Six impenetrable particles of unequal masses

Point particles of masses 6, 1, 2, 6, 6 and 6 keep that order in a hard box of length 1. H = −Σ(1/mᵢ)∂ᵢ², and ψ vanishes at every contact, so this is a billiard in a 6-simplex. Bound its ground energy E, in units of π².

Bounds are rounded outwards (lower ones down, upper ones up). Percentages come from the printed bounds.

Equal masses m are free fermions with E = 91/m, and adding mass lowers E, so 91/6 ≤ E ≤ 91.

Let s₀, …, s₆ be the gaps. Their product φ is positive, and its local energy Hφ/φ, whose minimum is a lower bound (Barta), is 1/(3s₀s₁) + 2/(s₁s₂) + 1/(s₂s₃) + 1/(3s₃s₄) + 1/(3s₄s₅) + 1/(3s₅s₆). Apply AM–GM with the weights (4, 8, 5, 3, 4, 5)/29. The resulting monomial is least at s = (4, 12, 13, 8, 7, 9, 5)/58, so π²E ≥ 8×29³/(4⁴·5⁵·7⁷·8¹⁶·9⁹·10⁵·12¹²·13¹³·18³·24⁸·30⁵)^(1/29), or E ≥ 16.23.

Dropping the kinetic energy of every (k + 1)-th particle turns it into a wall that may stand anywhere. A block between walls costs e/length², and by Hölder the blocks together cost at least (Σ∛e)³. Unequal blocks are triangles and tetrahedra, certified by finite elements. Their e and all cube roots are rounded down.

k | frozen particles | blocks' masses and e | cost
1 | 1, 3, 5 | (1) 1; (6) 1/6; (6) 1/6 | (1 + 0.550 + 0.550)³ ≥ 9.261
1 | 2, 4, 6 | (6) 1/6; (2) 1/2; (6) 1/6 | (0.550 + 0.793 + 0.550)³ ≥ 6.783
2 | 1, 4 | (1, 2) 3.643; (6, 6) 5/6 | (1.538 + 0.941)³ ≥ 15.23
2 | 2, 5 | (6) 1/6; (2, 6) 1.555; (6) 1/6 | (0.550 + 1.158 + 0.550)³ ≥ 11.51
2 | 3, 6 | (6, 1) 2.475; (6, 6) 5/6 | (1.352 + 0.941)³ ≥ 12.05
3 | 1, 5 | (1, 2, 6) 6.832; (6) 1/6 | (1.897 + 0.550)³ ≥ 14.65
3 | 2, 6 | (6) 1/6; (2, 6, 6) 3.665 | (0.550 + 1.541)³ ≥ 9.142
3 | 3 | (6, 1) 2.475; (6, 6, 6) 7/3 | (1.352 + 1.326)³ ≥ 19.20
3 | 4 | (6, 1, 2) 6.729; (6, 6) 5/6 | (1.887 + 0.941)³ ≥ 22.61

Each particle moves in k of its k + 1 rows, so E ≥ 9.261 + 6.783 ≥ 16.04, E ≥ (15.23 + 11.51 + 12.05)/2 ≥ 19.39 and E ≥ (14.65 + 9.142 + 19.20 + 22.61)/3 ≥ 21.86. From above, try Πsᵃ, with a power a for each gap.

gap | adjacent Σ1/m | a | Σ(1/m)/(2a − 1) | mean s
s₀ | 1/6 | 1 | 1/6 | 3/26.5 = 0.113
s₁ | 1/6 + 1 = 7/6 | 7/4 | 7/15 | 4.5/26.5 = 0.170
s₂ | 1 + 1/2 = 3/2 | 2 | 1/2 | 5/26.5 = 0.189
s₃ | 1/2 + 1/6 = 2/3 | 3/2 | 1/3 | 4/26.5 = 0.151
s₄ | 1/6 + 1/6 = 1/3 | 5/4 | 2/9 | 3.5/26.5 = 0.132
s₅ | 1/6 + 1/6 = 1/3 | 5/4 | 2/9 | 3.5/26.5 = 0.132
s₆ | 1/6 | 1 | 1/6 | 3/26.5 = 0.113

With Σ(2a + 1) = 26.5 and the fourth column's sum, Dirichlet's integral gives π²E ≤ 25.5×24.5×(187/90)/4. A polynomial factor improves on it:

degree | terms | E ≤ | excess over 22.61 | time
0 | 1 | 32.89 | 45% | 5 ms
1 | 7 | 31.83 | 41% | 5 ms
2 | 28 | 29.74 | 32% | 7 ms
3 | 84 | 28.78 | 27% | 10 ms

So 22.61 ≤ E ≤ 28.78, where the lower bound is the cost of freezing particle 4, since each row is a bound by itself. The last trial state has the mean gaps (0.102, 0.187, 0.206, 0.158, 0.124, 0.123, 0.100).